Choosing operators to bound an ionization energy: 6 electrons in 5 orbitals of isopropylamine with its C2–C3 bond stretched to 1.80 Å

Isopropylamine (C₃H₉N, SMILES CC(C)N, with its heavy atoms numbered from the left), with its C2–C3 bond stretched from 1.53 to 1.80 Å. Bond lengths in Å: C3–H10 1.09. We keep 6 electrons in 5 localized RHF/6-31G orbitals, and freeze the other 28. Filled in the mean field: 1 = σ(C3–H10), 2 = sp(N), 3 = σ(C2–C3). Empty: 4 = σ*(C2–C3), 5 = σ*(C3–H10).

Let a_p and b_p remove an up and a down electron from orbital p, and E_pq = a_p†a_q + b_p†b_q. Then H = Σ h_pq E_pq + ½ Σ (pq|rs) (E_pq E_rs − δ_qr E_ps) is defined by these rounded integrals, with h_pq = h_qp and (pq|rs) = (qp|rs) = (rs|pq). Any others are set to zero. That can drop small repulsion integrals, apart from their mean field, which we add to h. With that and the rounding, this H is only a model of the active space. Energies are in millihartree.
h11 = −2423, h22 = −1982, h33 = −2368, h44 = −1797, h55 = −1551, h12 = −8, h13 = −136, h14 = 67, h15 = −163, h23 = 50, h24 = 35, h25 = −4, h34 = 93, h35 = −43, h45 = 38
(11|11) = 680, (11|22) = 171, (11|33) = 380, (11|44) = 380, (11|55) = 632, (22|22) = 711, (22|33) = 240, (22|44) = 261, (22|55) = 168, (33|33) = 593, (33|44) = 557, (33|55) = 385, (44|44) = 568, (44|55) = 386, (55|55) = 635
(13|13) = 17, (14|14) = 19, (15|15) = 157, (23|23) = 3, (24|24) = 14, (34|34) = 154, (35|35) = 17, (45|45) = 19
(11|12) = 4, (11|13) = 15, (11|14) = −5, (11|15) = −6, (11|23) = 11, (11|24) = −24, (11|25) = 2, (11|34) = −102, (11|35) = 25, (11|45) = −11, (22|12) = 2, (22|13) = 6, (22|14) = −8, (22|15) = 9, (22|23) = −8, (22|24) = 64, (22|34) = 46, (22|45) = −4, (33|12) = 3, (33|13) = 22, (33|14) = −27, (33|15) = 82, (33|23) = 2, (33|24) = −35, (33|34) = 3, (33|35) = 2, (33|45) = −6, (44|12) = 3, (44|13) = 15, (44|14) = −22, (44|15) = 87, (44|24) = −33, (44|34) = 19, (44|45) = −2, (55|12) = 3, (55|13) = 9, (55|15) = −13, (55|23) = 12, (55|24) = −25, (55|34) = −107, (55|35) = 18, (55|45) = −4
(12|13) = 2, (12|14) = −2, (12|35) = 2, (12|45) = −2, (13|14) = −17, (13|15) = 10, (13|25) = 2, (13|34) = −8, (13|35) = 14, (13|45) = −14, (14|15) = −7, (14|25) = −2, (14|34) = −2, (14|35) = −13, (14|45) = 16, (15|23) = 6, (15|24) = −9, (15|34) = −41, (15|35) = −7, (15|45) = 7, (23|34) = −18, (24|34) = 5, (25|35) = 2, (25|45) = −2, (34|35) = −3, (34|45) = −4, (35|45) = −17

Let E₁ be the lowest energy of this finite-basis H for 6 electrons with total spin 0 (sector 1), and E₂ that for 5 electrons with total spin 1/2 (sector 2), in the same orbitals. To bound E₂ − E₁ we need both energies from both sides. ⟨H⟩ is linear in the moments γ_pq = ⟨E_pq⟩ and Γ(pq|rs) = ⟨E_pq E_rs⟩ − δ_qr γ_ps, the spin-free one- and two-electron reduced density matrices (RDMs). As H is real, we can take the state to be real, with γ_pq = γ_qp and Γ(pq|rs) = Γ(rs|pq) = Γ(qp|sr). Minimizing ⟨H⟩ over all values of the moments that meet a chosen set of necessary conditions is a semidefinite program, and gives a lower bound (the variational 2-RDM method, or bootstrap).

Our operators are the excitations E_pq, the triplet excitations M_pq = √6 b_p†a_q, the singlet pairs S_pq = b_q a_p + b_p a_q, the triplet pairs T_pq = √6 a_q a_p, the hole pairs S† and T†, and c_p = √2 a_p and c†. The square roots only clear fractions. Averaging a state over all directions of its spin leaves γ and Γ unchanged, so we always do so, for trial states too. Then γ and Γ determine the averages of our operators' products. Normal ordering gives
⟨E_pq†E_rs⟩ = δ_pr γ_qs + Γ(qp|rs)
⟨S_pq†S_rs⟩ = Γ(pr|qs) + Γ(ps|qr)
⟨T_pq†T_rs⟩ = Γ(pr|qs) − Γ(ps|qr)
For holes, add 2δ_pq w_rs + 2δ_rs w_pq − δ_ps w_rq − δ_rq w_ps to each Γ(pq|rs), where w = δ − γ.

The N-representability conditions that we impose are:
- Sum rules, two for the number of electrons and one for the total spin: in sector 1, Σ γ_pp = 6, Σ_r Γ(pq|rr) = 5γ_pq and Σ_r Γ(pr|rq) = −γ_pq, and in sector 2, Σ γ_pp = 5, Σ_r Γ(pq|rr) = 4γ_pq and Σ Γ(pq|qp) = −4.
- Box bounds: 0 ≤ γ_pp ≤ 2, 0 ≤ Γ(pp|qq) ≤ 4, and any other γ is within ±1 and Γ within ±2.
- ⟨A†A⟩ ≥ 0 for each single operator A above.
- The square O†O has ⟨O†O⟩ ≥ 0 for every real combination O of the operators in a chosen basis, so that their moment matrix ⟨A†B⟩ is positive semidefinite. It has a block for each type of operator, and the constant 1 counts as type E. Complete blocks give the P (S, T), Q (S†, T†) and G (E, M) conditions.

This H is small enough to diagonalize, so we do that first. To make a trial state for each sector, we take the main kets of its exact lowest state, and optimize and round their amplitudes. Each trial state, which we don't normalize, gives an upper bound. In its kets, pq creates the singlet pair a_p†b_q† + a_q†b_p†, pp creates a_p†b_p†, and a lone p creates a_p†.
ψ₁ = 100|11 22 33⟩ − 13|11 22 44⟩ − 9|22 33 55⟩ + |11 23 44⟩ − |13 22 44⟩ − |13 22 45⟩ − |13 22 55⟩ + |15 22 34⟩ − |22 33 44⟩ + |22 44 55⟩
Its energy is U₁ ≈ −8475.189, and its correlation energy, counted from its first ket, is 37. The orbitals hold 1.98, 2.00, 1.97, 0.04 and 0.02 electrons, each rounded separately.

ψ₂ = 100|11 33 2⟩ + 51|11 22 3⟩ − 16|22 33 1⟩ − 12|11 44 2⟩ − 9|33 55 2⟩ + 6|11 33 4⟩ + 4|11 34 2⟩ − 4|22 55 3⟩ − 3|11 24 3⟩ + 3|15 22 3⟩ − 2|11 22 4⟩ − 2|14 33 2⟩ + 2|15 33 2⟩ − |13 44 2⟩ − |13 45 2⟩ − |13 55 2⟩ − |14 22 3⟩ + |15 22 4⟩ + |15 34 2⟩ + |22 34 1⟩ + |22 44 1⟩ − |33 44 2⟩ + |44 55 2⟩
Its energy is U₂ ≈ −8063.787, and its correlation energy, counted from the determinant of its most occupied natural orbitals, is 36. The orbitals hold 1.96, 1.22, 1.77, 0.03 and 0.02 electrons. We also solve each sector with complete blocks beforehand, and use those bounds and the exact energies to decide when to stop.

Each sector's gap is its U minus its lower bound, a gain is a rise of that bound, and the window on E₂ − E₁ is the sum of the two gaps. We use one basis for both sectors. We start with the operators that come nearest to annihilating ψ₁:
Block E: all but the constant, E11, E22, E33, E41, E42, E43, E51, E52 and E53
Block M: all but M41, M42, M43, M51, M52 and M53
Block S: all but S11, S12, S13, S22, S23 and S33
Block S†: all but S44†, S45† and S55†
Block T: all but T12, T13 and T23
Block T†: all but T45†
Block c: c4, c5
Block c†: c1†, c2†, c3†
The bounds are then −9532 and −9128.

At each step we look for single operators or groups of up to three that would rule out either sector's minimizer, and shortlist them by cheap estimates that use the trial states. We try each candidate by solving both sectors again, and keep the one that narrows the window most per operator. Those that we show or work through are picked afterwards: the winner, the best for each sector alone, and a sample that favours the better ones. We give each with the lowest eigenvalue that its block would have at each sector's minimizer. It can gain only where that is negative. Choices are made before rounding, and ties or very near ties are broken arbitrarily. Gains, losses and computed bounds follow from the rounded gaps, so a very small gain or loss shows as zero. Moments, matrix entries, weights and other diagnostics are each rounded from unrounded values, so they can disagree in the last digits, or show as zero when small. Numbers are computed in floating point unless they are called proved. Proved bounds are rounded outwards, and their differences come from the printed numbers. By the minimizer we mean the optimal moments, taken near their analytic centre if they aren't unique.

The dual solution is a certificate: it writes ⟨H⟩ as the bound plus nonnegative terms, such as weighted squares. A term's slack is its value in ψ, so the slacks add up to the gap and show where the bound, or ψ, falls short. In a tight certificate, an operator's square can therefore have a large weight only if the operator nearly annihilates ψ. A certificate's split into squares isn't unique, so squares that we quote in different places can come from different splits.

Step 1. The gaps are 1057 and 1064. We try 19 candidates, and show 7.
Sector 2. Slack in each block or other part of the certificate, leaving out any that rounds to zero: box bounds 1027, E 16, M 8, S 1, S† 6, T 2, T† 4.
Sector 2. Terms with most slack, taking at most one from each block: 157(2 + Γ(15|15)) has 288; 154(2 + Γ(34|34)) has 280; 82(2 − Γ(15|34)) has 160.
Sector 2. The off-diagonal moments that lower the minimizer's energy most, relative to ψ₂, are Γ(15|15) = −2 (−0.17 in ψ₂; coefficient 157 in ⟨H⟩, counting every term with this moment), Γ(34|34) = −2 (−0.18 in ψ₂; coefficient 154 in ⟨H⟩), Γ(15|34) = 2 (0.05 in ψ₂; coefficient −82 in ⟨H⟩) and Γ(14|35) = 2 (0.00 in ψ₂; coefficient −26 in ⟨H⟩).
The minimizer in sector 2 has Γ(14|15) = 2 (0.00 in ψ₂; coefficient −14 in ⟨H⟩), Γ(15|35) = 2 (0.01 in ψ₂; coefficient −14 in ⟨H⟩), γ11 = 1.95, γ44 = 0.03, γ55 = 0.02, Γ(14|41) = −0.02, Γ(14|53) = 0.00, Γ(15|51) = 0.00 and Γ(35|53) = −0.01. For O = E14 + E35 − E51,
⟨O†O⟩ = [γ44 + Γ(14|41)] + [γ55 + Γ(35|53)] + [γ11 + Γ(15|51)] + 2Γ(14|53) − 2Γ(14|15) − 2Γ(15|35) = 0.01 + 0.01 + 1.95 + 0.00 − 4.00 − 4.00 = −6.03, against 1.9 in ψ₂.
add | eigenvalue in sector 1 | in sector 2 | gain in sector 1 | in sector 2
E41 | −3.9 | −3.6 | 139 | 132
E43 | −3.9 | −3.7 | 479 | 463
E51 | −3.8 | −3.6 | 541 | 526
E53 | −3.9 | −3.7 | 139 | 131
M43 | −12 | −11 | 410 | 385
S44† | −7.6 | −7.2 | 385 | 348
S55† | −6.7 | −6.3 | 372 | 346
We keep E51, which moves an electron from σ(C3–H10) to σ*(C3–H10). To see why E15 and E51 go together, note that E15|22 33 55⟩ = E51|11 22 33⟩. These kets have amplitudes −9 and 100 in ψ₁, so they cancel in E15 + 0.09 E51. Its square averages to 0.0020 in ψ₁, against 0.018 for E15 alone. The new certificate in sector 1 has E51 in the square of E15 − 0.52 E34 + 0.21 E51 − 0.15 E23 + …, with weight 366, and its cross terms with E51 supply all of the coefficient 157 of Γ(15|15) in ⟨H⟩.

Step 2. The gaps are 516 and 538. We try 18 candidates, and show 6.
Sector 1. Slack by part: box bounds 480, E 20, M 9, S 2, S† 3, T† 2.
Sector 1. Terms with most slack: 154(2 + Γ(34|34)) has 269.
Sector 1. Off the diagonal, the energy is lowered most by Γ(34|34) = −2 (−0.25 in ψ₁; coefficient 154 in ⟨H⟩), γ34 = −1.00 (0.00 in ψ₁; coefficient 186 in ⟨H⟩) and Γ(22|34) = −2.00 (0.00 in ψ₁; coefficient 92 in ⟨H⟩).
The minimizer in sector 1 has Γ(34|35) = 2 (0.00 in ψ₁; coefficient −6 in ⟨H⟩), Γ(24|34) = −2 (−0.02 in ψ₁; coefficient 10 in ⟨H⟩), γ33 = 1.99, γ44 = 0.01, γ55 = 0.02, Γ(24|42) = −0.01, Γ(24|53) = 0.00, Γ(34|43) = 0.01 and Γ(35|53) = −0.02. For O = E24 − E35 + E43,
⟨O†O⟩ = [γ44 + Γ(24|42)] + [γ55 + Γ(35|53)] + [γ33 + Γ(34|43)] − 2Γ(24|53) + 2Γ(24|34) − 2Γ(34|35) = 0.00 + 0.00 + 2.00 + 0.00 − 4.00 − 4.00 = −6.00, against 1.9 in ψ₁.
add | eigenvalue 1 | eigenvalue 2 | gain 1 | gain 2
E43 | −3.4 | −3.2 | 319 | 299
E53 | −3.3 | −3.2 | 105 | 103
M42 | −8.2 | −7.7 | 58 | 53
M43 | −11 | −10 | 355 | 349
M53 | −8.5 | −8.4 | 108 | 104
S44† | −7.6 | −7.2 | 366 | 328
We keep M43, which moves an electron from σ(C2–C3) to σ*(C2–C3) and flips its spin. Note that M34|11 22 44⟩ = −M43|11 22 33⟩. These kets have amplitudes −13 and 100 in ψ₁, so they cancel in M34 − 0.13 M43. Its square averages to 0.0018 in ψ₁, against 0.10 for M34 alone. The new certificate in sector 1 has M43 in the square of M34 − 0.25 M15 − 0.25 M43 + 0.12 M31 + …, with weight 105, and its cross terms with M43 supply all of the coefficient 154 of Γ(34|34) in ⟨H⟩.

Step 3. The gaps are 161.2 and 188.8. We try 16 candidates, and show 7.
Sector 1. Slack by part: box bounds 116, E 26, M 12, S 2, S† 3, T† 2.
Sector 1. Terms with most slack: 19(2 + Γ(14|14)) has 38; 17(2 + Γ(35|35)) has 34.
Sector 1. Off the diagonal, the energy is lowered most by Γ(14|14) = −2 (−0.02 in ψ₁; coefficient 19 in ⟨H⟩), Γ(35|35) = −2 (0.00 in ψ₁; coefficient 17 in ⟨H⟩), Γ(15|15) = −0.38 (−0.18 in ψ₁; coefficient 157 in ⟨H⟩) and Γ(24|24) = −2 (0.00 in ψ₁; coefficient 14 in ⟨H⟩).
Sector 2. Slack by part: box bounds 116, E 36, M 29, S 2, S† 4, T† 2.
Sector 2. Terms with most slack: 19(2 + Γ(14|14)) has 38; 17(2 + Γ(35|35)) has 34; the square of E15 − 0.51 E34 + 0.34 E51 − 0.14 E24 + … with weight 218 has 29.
Sector 2. Off the diagonal, the energy is lowered most by Γ(15|15) = −0.44 (−0.17 in ψ₂; coefficient 157 in ⟨H⟩), Γ(34|34) = −0.45 (−0.18 in ψ₂; coefficient 154 in ⟨H⟩), Γ(14|14) = −2 (−0.02 in ψ₂; coefficient 19 in ⟨H⟩) and Γ(35|35) = −2 (0.00 in ψ₂; coefficient 17 in ⟨H⟩).
The minimizer in sector 2 has Γ(14|14) = −2 (−0.02 in ψ₂; coefficient 19 in ⟨H⟩), γ11 = 1.84, γ44 = 0.15, Γ(11|11) = 1.69 and Γ(44|44) = 0.08. For O = S11† + 0.7 S44†,
⟨O†O⟩ = [4 − 4γ11 + 2Γ(11|11)] + 0.49[4 − 4γ44 + 2Γ(44|44)] + 2.8Γ(14|14) = 0.02 + 1.74 − 5.60 = −3.84, against 1.9 in ψ₂.
add | eigenvalue 1 | eigenvalue 2 | gain 1 | gain 2
E41, E52, E53 | −3.4 | −3.6 | 90.9 | 87.3
E42 | −1.3 | −1.4 | 27.4 | 28.0
M42 | −4.9 | −5.8 | 35.3 | 34.9
M52 | −4.1 | −5.1 | 15.7 | 18.6
S23 | −3.2 | −3.5 | 7.9 | 8.4
S44† | −4.1 | −4.2 | 78.2 | 69.0
S55† | −4.1 | −4.1 | 57.9 | 50.8
We keep S44†, which puts a singlet pair into σ*(C2–C3). Note that S33†|11 22 44⟩ = S44†|11 22 33⟩. These kets have amplitudes −13 and 100 in ψ₁, so they cancel in S33† + 0.13 S44†. Its square averages to 0.00002 in ψ₁, against 0.066 for S33† alone. The new certificate in sector 1 has S44† in the square of S33† − 0.3 S24† + 0.19 S44† + 0.17 S11† + …, with weight 151, and its cross terms with S44† supply all of the coefficient 19 of Γ(14|14) in ⟨H⟩.

Step 4. The gaps are 83.0 and 119.8. We try 15 candidates, and show 6.
The minimizer in sector 2 has Γ(25|35) = −2 (0.00 in ψ₂; coefficient 4 in ⟨H⟩), γ22 = 1.26, γ33 = 1.64, γ55 = 0.11, Γ(22|33) = 1.87, Γ(23|32) = −0.91 and Γ(55|55) = 0.01. For O = S23† + 0.7 S55†,
⟨O†O⟩ = [2 − γ22 − γ33 + Γ(22|33) + Γ(23|32)] + 0.49[4 − 4γ55 + 2Γ(55|55)] + 2.8Γ(25|35) = 0.06 + 1.75 − 5.60 = −3.79, against 2.0 in ψ₂.
add | eigenvalue 1 | eigenvalue 2 | gain 1 | gain 2
E53 | −2.0 | −2.1 | 41.3 | 40.8
M42 | −2.1 | −2.9 | 8.1 | 10.9
M52 | −4.0 | −5.0 | 15.8 | 17.9
S12 | −1.3 | −1.8 | 7.2 | 8.1
S55† | −4.1 | −4.1 | 47.3 | 50.7
T45† | −0.62 | −0.41 | 7.9 | 3.4
We keep S55†, which puts a singlet pair into σ*(C3–H10). Note that S11†|33 55 2⟩ = S55†|11 33 2⟩. These kets have amplitudes −9 and 100 in ψ₂, so they cancel in S11† + 0.09 S55†. Its square averages to 0.0014 in ψ₂, against 0.030 for S11† alone. The new certificate in sector 2 has S55† in the square of S11† + 0.32 S33† + 0.21 S35† + 0.21 S55† + …, with weight 65, and its cross terms with S55† supply all of the coefficient 17 of Γ(35|35) in ⟨H⟩.

Step 5. The gaps are 35.7 and 69.1. We try 15 candidates, and show 8.
Sector 2. Slack by part: box bounds 8, E 25, M 24, S 3, S† 7, T† 2.
Sector 2. Terms with most slack: the square of E15 − 0.83 E34 + 0.34 E51 − 0.25 E24 + … with weight 135 has 19; the square of M34 + 0.37 M44 − 0.32 M43 − 0.3 M15 + … with weight 65 has 17; 4.0(2 − Γ(14|25)) has 8.
The minimizer in sector 1 has Γ(15|34) = 0.35 (0.06 in ψ₁; coefficient −82 in ⟨H⟩), γ11 = 1.96, γ33 = 1.94, γ55 = 0.035, Γ(15|15) = −0.26, Γ(15|43) = −0.04, Γ(15|51) = 0.000 and Γ(34|43) = 0.00. For O = E15 − 0.2 E43 + 0.1 E51,
⟨O†O⟩ = [γ55 + Γ(15|51)] + 0.04[γ33 + Γ(34|43)] + 0.01[γ11 + Γ(15|51)] − 0.4Γ(15|34) + 0.2Γ(15|15) − 0.04Γ(15|43) = 0.035 + 0.078 + 0.020 − 0.140 − 0.052 + 0.002 = −0.057, against 0.058 in ψ₁.
add | eigenvalue 1 | eigenvalue 2 | gain 1 | gain 2
E41 | −1.3 | −1.3 | 8.2 | 8.5
E43 | −0.11 | −0.14 | 13.0 | 18.9
M42 | −2.0 | −2.9 | 8.0 | 10.9
M52 | −0.66 | −1.3 | 7.9 | 9.7
S11 | −0.062 | −0.11 | 5.5 | 5.8
S45† | −1.3 | −1.5 | 17.2 | 10.2
T12 | −0.59 | −0.64 | 7.2 | 4.8
T45† | −0.62 | −0.50 | 8.4 | 4.8
We keep E43, which moves an electron from σ(C2–C3) to σ*(C2–C3). Note that E34|11 44 2⟩ = E43|11 33 2⟩. These kets have amplitudes −12 and 100 in ψ₂, so they cancel in E34 + 0.12 E43. Its square averages to 0.015 in ψ₂, against 0.034 for E34 alone. The new certificate in sector 2 has E43 in the square of E34 − 0.52 E15 − 0.37 E55 + 0.21 E43 + …, with weight 155, and its cross terms with E43 supply 66 of the coefficient 154 of Γ(34|34) in ⟨H⟩.

Step 6. The gaps are 22.66 and 50.2. We try 15 candidates, and show 8.
The minimizer in sector 1 has Γ(14|25) = 2 (0.00 in ψ₁; coefficient −4 in ⟨H⟩). For A = T12† and B = T45†,
⟨A†A⟩ = 6 − 3γ11 − 3γ22 + Γ(11|22) − Γ(12|21) = 0.00
⟨A†B⟩ = Γ(14|25) − Γ(15|24) = 1.99, ⟨B†B⟩ = 6 − 3γ44 − 3γ55 + Γ(44|55) − Γ(45|54) = 5.75
So O = A − 0.3B has ⟨O†O⟩ = −0.68, against 0.53 in ψ₁.
add | eigenvalue 1 | eigenvalue 2 | gain 1 | gain 2
E41 | −1.3 | −1.3 | 12.01 | 9.5
E52 | −1.2 | −1.5 | 7.90 | 8.1
M41 | −0.68 | −1.0 | 10.55 | 7.6
M51 | −2.1 | −2.4 | 13.34 | 11.7
S12 | −1.2 | −1.8 | 6.66 | 8.3
S45† | −1.3 | −1.6 | 14.94 | 10.1
T12 | −0.61 | −0.59 | 7.41 | 4.3
T45† | −0.63 | −0.46 | 8.22 | 5.0
We keep M51, which moves an electron from σ(C3–H10) to σ*(C3–H10) and flips its spin.

Step 7. The gaps are 9.32 and 38.5. We try 23 candidates, and show 6.
Sector 2. Terms with most slack: the square of E15 − 0.95 E34 − 0.37 E24 + 0.25 E51 + … with weight 120 has 10; the square of M34 + 0.57 M44 − 0.48 M15 + 0.35 M24 + … with weight 26 has 5.
Sector 2. Off the diagonal, the energy is lowered most by Γ(11|34) = 0.25 (0.13 in ψ₂; coefficient −204 in ⟨H⟩), Γ(34|34) = −0.35 (−0.18 in ψ₂; coefficient 154 in ⟨H⟩) and Γ(15|15) = −0.31 (−0.17 in ψ₂; coefficient 157 in ⟨H⟩).
The minimizer in sector 1 has Γ(44|44) = 0.010 (0.034 in ψ₁), Γ(33|33) = 1.96 and Γ(34|34) = −0.27. For O = S44 + 0.1 S33,
⟨O†O⟩ = 2Γ(44|44) + 0.02Γ(33|33) + 0.4Γ(34|34) = 0.020 + 0.039 − 0.108 = −0.049, against 0.0055 in ψ₁.
add | eigenvalue 1 | eigenvalue 2 | gain 1 | gain 2
E11, E33 | −0.038 | −0.094 | 5.96 | 18.5
M41 | −0.014 | −0.027 | 0.61 | 0.4
S11 | −0.056 | −0.10 | 4.90 | 5.0
S13 | −0.0011 | −0.013 | 0.03 | 0.4
S22, S23, S33 | −0.059 | −0.26 | 4.73 | 5.3
S33 | −0.058 | −0.15 | 4.38 | 4.3
We keep E11 and E33.

Step 8. The gaps are 3.36 and 19.99. We try 23 candidates, and show 9.
The minimizer in sector 2 has Γ(25|35) = −0.116 (0.00 in ψ₂; coefficient 4 in ⟨H⟩), Γ(22|22) = 0.55, Γ(22|23) = −0.41, Γ(22|33) = 1.97, Γ(23|32) = −0.98, Γ(25|25) = −0.01 and Γ(55|55) = 0.013. For O = S55 + 0.5 S23 + 0.3 S22,
⟨O†O⟩ = 2Γ(55|55) + 0.25[Γ(22|33) + Γ(23|32)] + 0.18Γ(22|22) + 2Γ(25|35) + 1.2Γ(25|25) + 0.6Γ(22|23) = 0.026 + 0.248 + 0.099 − 0.232 − 0.012 − 0.246 = −0.117, against 0.13 in ψ₂.
add | eigenvalue 1 | eigenvalue 2 | gain 1 | gain 2
1 | −0.00010 | −0.016 | 0.04 | 6.20
M41, M53 | −0.014 | −0.10 | 0.28 | 2.14
M52 | −0.00028 | −0.059 | 0.01 | 0.96
S11, S33 | −0.049 | −0.14 | 0.93 | 3.95
S22, S23 | 0.0010 | −0.13 | 0.00 | 1.24
S23 | 0.0010 | −0.039 | 0.00 | 0.33
S33 | −0.023 | −0.11 | 0.42 | 2.65
S45† | −0.0051 | −0.029 | 0.23 | 0.80
T45† | −0.00053 | −0.0079 | 0.01 | 0.16
We keep the constant.

Step 9. The gaps are 3.32 and 13.79. We try 23 candidates, and show 9.
Sector 2. Slack by part: E 7.1, M 2.3, S 0.5, S† 3.1, T 0.8.
Sector 2. Terms with most slack: the square of E34 − 0.63 E55 − 0.6 E11 + 1.9 + … with weight 172 has 3.4; the square of S11† + 0.85 S33† + 0.66 S23† + 0.49 S22† + … with weight 21 has 2.1.
The minimizer in sector 1 has Γ(45|45) = −0.014 (0.002 in ψ₁; coefficient 19 in ⟨H⟩), Γ(11|11) = 1.98, Γ(14|14) = −0.05, Γ(15|15) = −0.189, Γ(44|44) = 0.037 and Γ(55|55) = 0.019. For O = S55 + 0.4 S44 + 0.1 S11,
⟨O†O⟩ = 2Γ(55|55) + 0.32Γ(44|44) + 0.02Γ(11|11) + 1.6Γ(45|45) + 0.4Γ(15|15) + 0.16Γ(14|14) = 0.0380 + 0.0118 + 0.0396 − 0.0224 − 0.0756 − 0.0080 = −0.0166, against 0.012 in ψ₁.
add | eigenvalue 1 | eigenvalue 2 | gain 1 | gain 2
E41 | −0.0022 | −0.0088 | 0.20 | 0.40
E42 | −0.0017 | −0.031 | 0.33 | 2.38
M53 | −0.0045 | −0.055 | 0.06 | 0.83
S11 | −0.015 | −0.018 | 0.42 | 0.43
S11, S33 | −0.050 | −0.11 | 0.94 | 2.22
S22, S23, S33 | −0.027 | −0.23 | 0.59 | 2.22
S23, S33 | −0.026 | −0.15 | 0.56 | 1.89
S45† | −0.0051 | −0.030 | 0.24 | 0.62
T23 | 0.0006 | −0.0017 | 0.00 | 0.08
We keep E42, which moves an electron from sp(N) to σ*(C2–C3).

Step 10. The gaps are 2.991 and 11.41. We try 22 candidates, and show 6.
Sector 1. Slack by part: E 1.80, M 0.60, S† 0.56, T† 0.03.
Sector 1. Terms with most slack: the square of E45 − 0.99 E21 − 0.98 E35 + 0.91 E14 + … with weight 20 has 0.7; the square of S33† + 0.66 S11† + 0.44 S22† − 0.34 S13† + … with weight 65 has 0.37.
The minimizer in sector 2 has Γ(35|35) = −0.15 (0.00 in ψ₂; coefficient 17 in ⟨H⟩), Γ(34|34) = −0.23 (−0.18 in ψ₂; coefficient 154 in ⟨H⟩), Γ(33|33) = 1.49, Γ(44|44) = 0.036, Γ(45|45) = −0.009 and Γ(55|55) = 0.015. For O = S44 + S55 + 0.3 S33,
⟨O†O⟩ = 2Γ(44|44) + 2Γ(55|55) + 0.18Γ(33|33) + 4Γ(45|45) + 1.2Γ(34|34) + 1.2Γ(35|35) = 0.072 + 0.030 + 0.268 − 0.036 − 0.276 − 0.180 = −0.122, against 0.14 in ψ₂.
add | eigenvalue 1 | eigenvalue 2 | gain 1 | gain 2
E52 | −0.000036 | −0.026 | 0.003 | 0.72
E53 | −0.0022 | −0.021 | 0.207 | 1.29
S11, S33 | −0.053 | −0.10 | 1.040 | 2.04
S13 | −0.0031 | −0.013 | 0.051 | 0.48
S13, S23, S33 | −0.028 | −0.13 | 0.705 | 2.33
S33 | −0.026 | −0.068 | 0.560 | 1.03
We keep S33, which takes a singlet pair from σ(C2–C3).

Step 11. The gaps are 2.431 and 10.38. We try 20 candidates, and show 5.
Sector 1. Off the diagonal, the energy is lowered most by Γ(11|34) = 0.010 (0.000 in ψ₁; coefficient −204 in ⟨H⟩), Γ(15|15) = −0.190 (−0.178 in ψ₁; coefficient 157 in ⟨H⟩), Γ(14|33) = 0.032 (0.000 in ψ₁; coefficient −54 in ⟨H⟩) and Γ(14|35) = 0.033 (0.000 in ψ₁; coefficient −26 in ⟨H⟩).
The minimizer in sector 2 has Γ(14|14) = −0.10 (−0.02 in ψ₂; coefficient 19 in ⟨H⟩), Γ(15|15) = −0.183 (−0.168 in ψ₂; coefficient 157 in ⟨H⟩), Γ(11|11) = 1.91, Γ(44|44) = 0.036, Γ(45|45) = 0.000 and Γ(55|55) = 0.0148. For O = S55 + 0.3 S44 + 0.1 S11,
⟨O†O⟩ = 2Γ(55|55) + 0.18Γ(44|44) + 0.02Γ(11|11) + 1.2Γ(45|45) + 0.4Γ(15|15) + 0.12Γ(14|14) = 0.0296 + 0.0065 + 0.0382 + 0.0000 − 0.0732 − 0.0120 = −0.0109, against 0.0058 in ψ₂.
add | eigenvalue 1 | eigenvalue 2 | gain 1 | gain 2
E53 | −0.0010 | −0.010 | 0.089 | 0.67
M42 | −0.0018 | −0.048 | 0.068 | 0.76
S11 | −0.020 | −0.038 | 0.480 | 1.01
S11, S23 | −0.021 | −0.078 | 0.513 | 1.37
S23 | −0.0016 | −0.041 | 0.067 | 0.43
We keep S11, which takes a singlet pair from σ(C3–H10).

Step 12. The gaps are 1.951 and 9.37. We try 21 candidates, and show 7.
Sector 2. Terms with most slack: the square of E34 − 0.87 E55 − 0.83 E11 + 2.22 + … with weight 181 has 2.1; the square of M34 − 0.55 M15 − 0.27 M44 − 0.2 M55 + … with weight 62 has 1.2; the square of S34† + 0.96 S11† + 0.81 S23† − 0.76 S24† + … with weight 13 has 0.7.
The minimizer in sector 2 has Γ(15|35) = 0.040 (0.010 in ψ₂; coefficient −14 in ⟨H⟩) and Γ(45|55) = −0.0020 (0.0005 in ψ₂; coefficient −8 in ⟨H⟩). For A = S55, B = S45, C = S11 and D = S13,
⟨A†A⟩ = 2Γ(55|55) = 0.034
⟨A†B⟩ = 2Γ(45|55) = −0.0039, ⟨B†B⟩ = Γ(44|55) + Γ(45|54) = 0.002
⟨A†C⟩ = 2Γ(15|15) = −0.358, ⟨B†C⟩ = 2Γ(14|15) = 0.032, ⟨C†C⟩ = 2Γ(11|11) = 3.83
⟨A†D⟩ = 2Γ(15|35) = 0.080, ⟨B†D⟩ = Γ(14|35) + Γ(15|34) = 0.095, ⟨C†D⟩ = 2Γ(11|13) = 0.17, ⟨D†D⟩ = Γ(11|33) + Γ(13|31) = 1.69
So O = A + 0.9B + 0.1C − 0.1D has ⟨O†O⟩ = −0.019, against 0.0064 in ψ₂.
add | eigenvalue 1 | eigenvalue 2 | gain 1 | gain 2
E41 | −0.0014 | −0.019 | 0.135 | 0.57
E53 | −0.00080 | −0.0076 | 0.094 | 0.48
M41, M42, M53 | −0.0053 | −0.056 | 0.189 | 1.32
M41, M53 | −0.0047 | −0.017 | 0.115 | 0.48
S13 | −0.0028 | −0.021 | 0.056 | 0.98
S13, S22, S23 | −0.0032 | −0.11 | 0.131 | 1.63
T12 | 0.0002 | −0.0010 | 0.000 | 0.02
We keep S13, which takes a singlet pair from σ(C3–H10) and σ(C2–C3).

Step 13. The gaps are 1.895 and 8.39. We try 20 candidates, and show 6.
The minimizer in sector 2 has Γ(33|44) = 0.007 (0.014 in ψ₂) and Γ(34|43) = 0.006 (0.001 in ψ₂; coefficient 154 in ⟨H⟩). For A = T34, B = T45, C = T24 and D = T12,
⟨A†A⟩ = Γ(33|44) − Γ(34|43) = 0.00085
⟨A†B⟩ = Γ(34|45) − Γ(35|44) = 0.00045, ⟨B†B⟩ = Γ(44|55) − Γ(45|54) = 0.0168
⟨A†C⟩ = Γ(23|44) − Γ(24|43) = −0.00417, ⟨B†C⟩ = Γ(24|45) − Γ(25|44) = 0.0064, ⟨C†C⟩ = Γ(22|44) − Γ(24|42) = 0.053
⟨A†D⟩ = Γ(13|24) − Γ(14|23) = −0.0381, ⟨B†D⟩ = Γ(14|25) − Γ(15|24) = 0.127, ⟨C†D⟩ = Γ(12|24) − Γ(14|22) = 0.045, ⟨D†D⟩ = Γ(11|22) − Γ(12|21) = 3.64
So O = A − 0.2B + 0.1C + 0.016D has ⟨O†O⟩ = −0.00017, against 0.013 in ψ₂.
add | eigenvalue 1 | eigenvalue 2 | gain 1 | gain 2
E41 | −0.0013 | −0.012 | 0.120 | 0.32
M53 | −0.00052 | −0.0033 | 0.013 | 0.07
S12, S22, S23 | −0.0017 | −0.15 | 0.084 | 1.20
S23 | −0.0014 | −0.046 | 0.055 | 0.51
S45† | −0.0019 | −0.014 | 0.040 | 0.27
T12 | 0.0002 | −0.00092 | 0.000 | 0.01
We keep S23, which takes a singlet pair from sp(N) and σ(C2–C3).

Step 14. The gaps are 1.840 and 7.88. We try 16 candidates, and show 10.
The minimizer in sector 2 has Γ(33|44) = 0.007 (0.014 in ψ₂) and Γ(34|43) = 0.006 (0.001 in ψ₂; coefficient 154 in ⟨H⟩). For A = T34, B = T15 and C = T12,
⟨A†A⟩ = Γ(33|44) − Γ(34|43) = 0.00058
⟨A†B⟩ = Γ(13|54) − Γ(14|53) = 0.00031, ⟨B†B⟩ = Γ(11|55) − Γ(15|51) = 0.0003
⟨A†C⟩ = Γ(13|24) − Γ(14|23) = −0.048, ⟨B†C⟩ = Γ(11|25) − Γ(12|51) = 0.007, ⟨C†C⟩ = Γ(11|22) − Γ(12|21) = 3.64
So O = A − 0.7B + 0.01C has ⟨O†O⟩ = −0.00040, against 0.013 in ψ₂.
add | eigenvalue 1 | eigenvalue 2 | gain 1 | gain 2
E41 | −0.00095 | −0.010 | 0.091 | 0.25
M42 | −0.0011 | −0.027 | 0.043 | 0.35
M52 | −0.000063 | −0.0056 | 0.003 | 0.04
S12 | −0.00026 | −0.030 | 0.009 | 0.51
S12, S22 | −0.00036 | −0.085 | 0.029 | 0.69
S45† | −0.0013 | −0.015 | 0.018 | 0.28
T12 | 0.0001 | −0.00069 | 0.000 | 0.01
T12, T23 | 0.0001 | −0.0013 | 0.000 | 0.01
T13 | 0.0001 | −0.0013 | 0.000 | 0.04
T45† | −0.00045 | 0.0007 | 0.013 | 0.00
We keep S12, which takes a singlet pair from σ(C3–H10) and sp(N).

With 15 operators added, the gaps are 1.831 and 7.37. We stop here, because little is left to gain in this way. Complete blocks would leave 1.586 and 6.41.

The sum-of-squares certificate for the conditions that we chose, rounded to rational numbers and verified in exact arithmetic, proves E₁ ≥ −8477.020. These are some of its main squares:
weight | operator | slack
390 | E15 + 0.15 E44 + 0.14 E33 − 0.51 + … | 0.25
250 | E34 − 0.32 E55 − 0.3 E11 + 0.69 + … | 0.14
212 | E11 + 0.99 E55 − 0.42 E13 − 1.56 + … | 0.63
119 | M15 + 0.29 M55 + 0.24 M11 − 0.16 M14 + … | 0.15
The sum E33 + E44 counts the electrons in σ(C2–C3) and σ*(C2–C3) together, and that number fluctuates much less than its parts: its variance is 0.0010 in ψ₁, against 0.068 for E44 alone.

The sum-of-squares certificate for the conditions that we chose, rounded to rational numbers and verified in exact arithmetic, proves E₂ ≥ −8071.16. These are some of its main squares:
weight | operator | slack
418 | E15 + 0.16 E33 + 0.15 E44 − 0.22 + … | 0.6
202 | E55 + 0.99 E11 − 0.68 E34 − 2.15 + … | 1.4
98 | M34 − 0.23 M44 − 0.19 M24 + 0.13 M13 + … | 0.9
91 | E33 + 0.95 E44 − 0.39 E23 − 1.96 + … | 0.4
Since E15 takes an electron from the nearly empty σ*(C3–H10), it nearly annihilates ψ₂, and its square averages to only 0.020 there.

With the trial states, we have proved −8477.02 ≤ E₁ ≤ −8475.18 and −8071.16 ≤ E₂ ≤ −8063.78, and so 404.02 ≤ E₂ − E₁ ≤ 413.24. In particular, sector 1 is the lower. This holds for this rounded H, and is not a bound for the real molecule. Our earlier diagonalization gave E₂ − E₁ ≈ 410.98.